Replacing the long-range repulsion in an eight-dot piece of the triangular lattice by a short-range lower bound

The dots, with one orbital each, lie on a triangular grid:

   1   2
 3   4   5   6
   7       8

The 12 nearest-neighbour bonds are 1–2, 3–4–5–6, 1–3, 1–4, 2–4, 2–5, 3–7, 4–7, 5–8 and 6–8. The Hamiltonian is H = −t Σ hᵢⱼ + U Σ nᵢ↑nᵢ↓ + Σ Vᵢⱼnᵢnⱼ, where hᵢⱼ = Σσ (c†ᵢσ cⱼσ + h.c.) hops along a bond. Here t = 1 and U = 4, so energies are in units of t. The last sum has each pair of dots once. At r spacings apart, Vᵢⱼ is 2/r rounded to 0.01.

E₀ is the lowest energy of this finite extended Hubbard model with eight electrons. How much of the repulsion can a short-range model keep, while staying below it as an operator?

Bounds are rounded outwards (lower ones down, upper ones up), and the uniform repulsion W is rounded down. Errors come from the printed numbers.

Up to one-body terms the repulsion is ½Σᵢⱼ Vᵢⱼnᵢnⱼ, with Vᵢᵢ = U. Its rows are:
dot 1: 4.00, 2.00, 2.00, 2.00, 1.15, 0.76, 1.15, 0.76
dot 2: 2.00, 4.00, 1.15, 2.00, 2.00, 1.15, 1.00, 1.00
dot 3: 2.00, 1.15, 4.00, 2.00, 1.00, 0.67, 2.00, 0.76
dot 4: 2.00, 2.00, 2.00, 4.00, 2.00, 1.00, 2.00, 1.15
dot 5: 1.15, 2.00, 1.00, 2.00, 4.00, 2.00, 1.15, 2.00
dot 6: 0.76, 1.15, 0.67, 1.00, 2.00, 4.00, 0.76, 2.00
dot 7: 1.15, 1.00, 2.00, 2.00, 1.15, 0.76, 4.00, 1.00
dot 8: 0.76, 1.00, 0.76, 1.15, 2.00, 2.00, 1.00, 4.00

Put xᵢ = nᵢ − ρᵢ, with ρ = (1.02, 1.08, 0.98, 0.42, 0.52, 1.38, 1.3, 1.3) rounded from the density of H's numerical ground state, so that Σxᵢ = 0; all eigenvalues below are on such neutral vectors. If V − W is positive semidefinite on them, dropping ½x·(V − W)x can only lower the energy. This is Onsager's argument, and it leaves the repulsion W and a one-body potential. The simpler model's ground state, tried in the full H, also gives an upper bound. A uniform on-site W can be as large as V's least eigenvalue, 1.314, whose charge pattern is (0.42, −0.30, −0.16, −0.47, 0.60, −0.16, 0.26, −0.19). With W = 1.31, the dropped term's mean in H's numerical ground state is spread over V's eigenvectors as follows.

eigenvalue v | ⟨x²⟩ along it | ½(v − 1.31)⟨x²⟩
1.314 | 0.5182 | 0.001
1.546 | 0.5157 | 0.061
1.778 | 0.5016 | 0.117
1.990 | 0.4040 | 0.137
2.554 | 0.3784 | 0.235
3.560 | 0.2783 | 0.313
5.357 | 0.0919 | 0.186

A small semidefinite program then chooses, for each of two ranges, a W that is positive semidefinite on neutral vectors and makes that mean nearly least, and V − W ⪰ 0 is checked exactly after rounding. The table has each entry where some W isn't 0.

dot or pair | V | W on-site | W up to one bond
1 | 4.00 | 0.96 | 2.50
2 | 4.00 | 1.68 | 2.40
3 | 4.00 | 1.61 | 2.95
4 | 4.00 | 1.39 | 2.46
5 | 4.00 | 1.10 | 2.57
6 | 4.00 | 2.02 | 2.83
7 | 4.00 | 1.61 | 2.77
8 | 4.00 | 1.69 | 2.67
1–2 | 2.00 | 0 | 0.64
1–3 | 2.00 | 0 | 0.79
1–4 | 2.00 | 0 | 0.59
2–4 | 2.00 | 0 | 0.66
2–5 | 2.00 | 0 | 0.68
3–4 | 2.00 | 0 | 0.74
3–7 | 2.00 | 0 | 1.00
4–5 | 2.00 | 0 | 0.66
4–7 | 2.00 | 0 | 0.66
5–6 | 2.00 | 0 | 0.78
5–8 | 2.00 | 0 | 0.74
6–8 | 2.00 | 0 | 0.87

Each interacting model's energy is certified by Cholesky factorization in every spin sector, in about 2.6 s. The best determinant found, with Sᶻ = 1, gives 30.682, which is 0.265 above the last row's upper bound. Errors are measured from that bound, as shares of this correlation energy.

W | largest eigenvalue of V − W | dropped term's mean in H's state | Σ⟨nᵢ↑nᵢ↓⟩ in the simpler model | E₀ ≥ | E₀ ≤ | lower bound's error
none (Hartree) | 5.36 | 2.812 | 2.15 | 26.490 | 31.854 | 1482%
uniform on-site | 4.05 | 1.050 | 1.91 | 29.064 | 31.161 | 511%
on-site | 3.79 | 0.819 | 1.85 | 29.441 | 31.057 | 368%
up to one bond | 1.11 | 0.197 | 1.80 | 30.214 | 30.422 | 77%
all of V | 0.00 | 0.000 | 1.79 | 30.416 | 30.417 | –

Cutting V off in the fluctuations x, while keeping the one-body potential, isn't safe. Taking U alone or U and the bonds' Vᵢⱼ as W leaves least eigenvalues of −2.69 and −2.69 in V − W, and gives energies of about 32.691 and 30.445, both above E₀. The uniform model's lowest state is a singlet, while the full model's is a triplet.